³⁶S in the d5/2–s1/2–d3/2 shell model with a surface delta force

³⁶S is modelled as eight protons outside an inert ²⁸O core, in the finite basis of the orbits 0d5/2, 1s1/2 and 0d3/2 at ε = 0, 3.5 and 6 MeV. They interact only through the surface delta force −4πA δ(Ω₁₂), with all radial integrals set to 1 and A = 0.7 MeV. Bound the ground-state energy E, the lowest of 81 levels.

After allowing for any numerical error, bounds are rounded outwards (lower ones down, upper ones up). Gaps come from the printed numbers, and each set of other percentages is rounded to sum to 100%, counting any unlisted rest.

Diagonal elements of the interaction V, in MeV:
d5/2–d5/2, J = 0, 2, 4: −2.10, −0.48, −0.20
d5/2–s1/2, J = 2, 3: −0.84, 0
d5/2–d3/2, J = 1…4: 0, −0.24, 0, −0.80
s1/2–s1/2, J = 0: −0.70
s1/2–d3/2, J = 1, 2: 0, −0.56
d3/2–d3/2, J = 0, 2: −1.40, −0.28
Between J = 0 pairs in d5/2, s1/2, d3/2, V ≈ [−2.10, −1.21, −1.71; −1.21, −0.70, −0.99; −1.71, −0.99, −1.40].

Average over all determinants of (d5/2)⁶ (s1/2)². Pair counts times means of the unrounded V are 15·(−0.420) for d5/2–d5/2, 12·(−0.350) for d5/2–s1/2 and 1·(−0.700) for s1/2–s1/2. With Σε = 7, this centroid, which E can't exceed, is about −4.20.

H is the sum over 28 pairs of V + (ε₁ + ε₂)/7, whose lowest eigenvalues are at least −3.596 (J = 0), −1.752 (J = 2), −0.492 (J = 4) and 0.181 (J = 2). So E ≥ 28·(−3.596) ≥ −100.69. By Yang's bound one pair state holds at most 8·6/(2·12) = 2 pairs, so filling the multiplets gives E ≥ 2·(−3.596) + 10·(−1.752) + 16·(−0.492) ≥ −32.59.

Minimizing ⟨H⟩ over two-body density matrices that obey necessary conditions gives a lower bound. Coupled to good angular momentum, the matrix has 30 entries. D, Q and G require ⟨O†O⟩ ≥ 0 for O = aa, a†a† and a†a, and T1 and T2 require ⟨O†O + OO†⟩ ≥ 0 for a†a†a† and a†a†a, in blocks labelled by the rank of O. Where a row's optimum clearly violates a block not yet imposed, one is named.
conditions | blocks, largest size | E ≥ | gap | violated eigenvalue | time
D | 5, 5 | −100.6798 | 2280% | G(1): −5.3 | 20 ms
DQ | 10, 5 | −16.4134 | 274% | G(1): −1.0 | 30 ms
DG | 11, 8 | −5.1188 | 5.0% | Q(0): −0.055 | 50 ms
DQG | 16, 8 | −4.9549 | 1.1% | T2(1/2): −0.0064 | 60 ms
+T1 | 22, 10 | −4.9541 | 1.0% | T2(1/2): −0.0054 | 80 ms
+T2 | 29, 32 | −4.9130 | 0.052% | – | 0.2 s
From above, Hartree–Fock (50 ms) gives −4.1999, seniority 0 (5 states, 2 ms) gives −4.8090 and diagonalization (81 states, 10 ms) gives −4.9108. So −4.9130 ≤ E ≤ −4.9108 MeV, with the lower bound from the +T2 row, whose own certificate isn't printed. Gaps to that upper bound are shares of 4.20 MeV, the depth of V's lowest eigenvalue.

In the trial state, the DQG certificate's squares make up its gap of 0.0441 MeV (G 51%, Q 46%, D 3%). Of its 6 G blocks, these matter most. Listed, from unrounded values, are the lowest eigenvalue at the DQ optimum, the MeV lost if the block is dropped, its squares' value in the trial state, and the main transitions in its leading square.
block | eigenvalue | loss | value | transitions
(1) | −1.00 | 0.54 | 0.01 | 73% d5/2→d5/2, 16% d3/2→d3/2, 9% d3/2→d5/2
(2) | −0.99 | 0.061 | 0.005 | 78% d3/2→d5/2, 12% d3/2→s1/2, 6% s1/2→d5/2
(3) | −1.00 | 0.025 | 0.01 | 54% s1/2→d5/2, 30% d5/2→d5/2, 11% d5/2→s1/2

The orbits' occupations (uncertified), and the number of pairs in the fullest J = 0 state, with I the total spin:
optimum | d5/2 | s1/2 | d3/2 | pairs | ⟨I²⟩
DQ | 4.98 | 1.02 | 2.00 | 6.19 | −34.3
DQG | 5.91 | 1.87 | 0.22 | 1.12 | 0.0
+T1 | 5.91 | 1.87 | 0.22 | 1.12 | 0.0
+T2 | 5.92 | 1.88 | 0.20 | 1.10 | 0.007
Hartree–Fock | 6.00 | 2.00 | 0 | 1.00 | 0
seniority 0 | 5.92 | 1.87 | 0.21 | 1.12 | 0
diagonalization | 5.92 | 1.88 | 0.20 | 1.10 | 0

With ⟨H⟩ ≤ −4.9 (just above the upper bound) added, the last rung proves that the lowest state has, on average, 5.88 to 5.95 nucleons in d5/2, 1.82 to 1.93 in s1/2 and 0.14 to 0.27 in d3/2. So s1/2 holds at least 0.07 fewer than the 2 of simple filling.